Six particles with a power-law potential in two dimensions: the lowest level of each permutation symmetry

Six particles of equal mass move in the two-dimensional continuum at zero total momentum, with H = Σpᵢ²/2m + Σv(rᵢⱼ) over 15 pairs and v(r) = r⁶. Units are ħ = m = 1. Functions of their positions are sorted by Young diagrams, from the symmetric [6] to the antisymmetric [1,1,1,1,1,1]. Bound the bottom E of the spectrum for each diagram. Which orderings follow?

Bounds and ranges are rounded outwards (lower ends down, upper ends up). Gaps come from the printed numbers.

Pairs. At zero total momentum H is the sum over pairs of ap² + v with a = 2/6 (Hall–Post), so an even pair is above that operator's lowest even level, and an odd pair above its lowest odd one. These are at least 1.144 and 2.763. On average, even pairs outnumber odd ones by the diagram's content, Σ(column − row).
Stars. H is also half the sum, over each choice of a central particle, of the others moving independently around it in ap² + v with a = 1/5 (Lévy-Leblond). They must fill its levels as if each column of the diagram were one kind of fermion. Let Fₙ be the sum of the lowest n states; labels such as 1p count the levels within a partial wave. A column of length n then contributes [(6 − n)Fₙ + nFₙ₋₁]/2. The lowest states are at or above 0.780 (1s), 1.883 (1p ×2) and 3.236 (1d ×2).
diagram | content | even, odd pairs | pairs: E ≥
[6] | 15 | 15, 0 | 17.16
[5,1] | 9 | 12, 3 | 22.01
[4,2] | 5 | 10, 5 | 25.25
[4,1,1] | 3 | 9, 6 | 26.87
[3,3] | 3 | 9, 6 | 26.87
[3,2,1] | 0 | 7.5, 7.5 | 29.30
[3,1,1,1] | −3 | 6, 9 | 31.73
[2,2,2] | −3 | 6, 9 | 31.73
[2,2,1,1] | −5 | 5, 10 | 33.35
[2,1,1,1,1] | −9 | 3, 12 | 36.58
[1,1,1,1,1,1] | −15 | 0, 15 | 41.44
Stars beat pairs for none of these; for [1,1,1,1,1,1] they give 3 F₅ ≥ 33.05.

Upper bounds come from one determinant for each column, a product that has exactly that symmetry because the columns fill nested sets of oscillator orbitals, the lowest being exp(−r²/2s), filled in the order x, y, xx, xy, …. With Q quanta, their internal kinetic energy is (Q + 5)/2s, and their potential energy is a sum of Talmi integrals Iₖ, the means of v in the densities r²ᵏ exp(−r²/2s). As v is convex in r², any tangent α + λr² lies below it, and that solvable problem bounds E from the same side (envelope theory). The gap to the best lower bound is relative to the trial state's kinetic energy.
diagram | Q | ⟨V⟩ | s | E ≤ | envelope: E ≥ | gap
[6] | 0 | 15I₀ | 0.184 | 18.08 | 11.54 | 6.8%
[5,1] | 1 | 12I₀ + 3I₁ | 0.172 | 23.31 | 15.17 | 7.5%
[4,2] | 2 | (39/4)I₀ + (9/2)I₁ + (3/4)I₂ | 0.162 | 28.80 | 19.12 | 16%
[4,1,1] | 2 | 9I₀ + 6I₁ | 0.165 | 28.33 | 19.12 | 6.9%
[3,3] | 3 | (33/4)I₀ + (9/2)I₁ + (9/4)I₂ | 0.155 | 34.53 | 23.36 | 30%
[3,2,1] | 3 | 7I₀ + 7I₁ + I₂ | 0.158 | 33.84 | 23.36 | 18%
[3,1,1,1] | 4 | (23/4)I₀ + (35/4)I₁ − (7/4)I₂ + (9/4)I₃ | 0.146 | 41.02 | 27.88 | 30%
[2,2,2] | 4 | 5I₀ + 8I₁ + 2I₂ | 0.153 | 39.22 | 27.88 | 25%
[2,2,1,1] | 5 | (69/16)I₀ + (153/16)I₁ − (33/16)I₂ + (51/16)I₃ | 0.142 | 46.99 | 32.65 | 39%
[2,1,1,1,1] | 6 | (21/8)I₀ + (93/8)I₁ − (33/8)I₂ + (39/8)I₃ | 0.138 | 53.15 | 37.67 | 39%
[1,1,1,1,1,1] | 8 | 15I₁ − 9I₂ + 9I₃ | 0.132 | 65.81 | 48.40 | 35%

What follows. The bounds order 38 of the 55 pairs of diagrams, through chains of these steps: [6] is below [5,1]; [5,1] is below [4,2], [4,1,1] and [3,3]; [4,2] and [4,1,1] are below [3,2,1], [3,1,1,1], [2,2,2] and [2,2,1,1]; [3,3] and [3,2,1] are below [2,1,1,1,1] and [1,1,1,1,1,1]; [3,1,1,1], [2,2,2] and [2,2,1,1] are below [1,1,1,1,1,1]. The step from [6] to [5,1] costs between 3.9 and 6.2.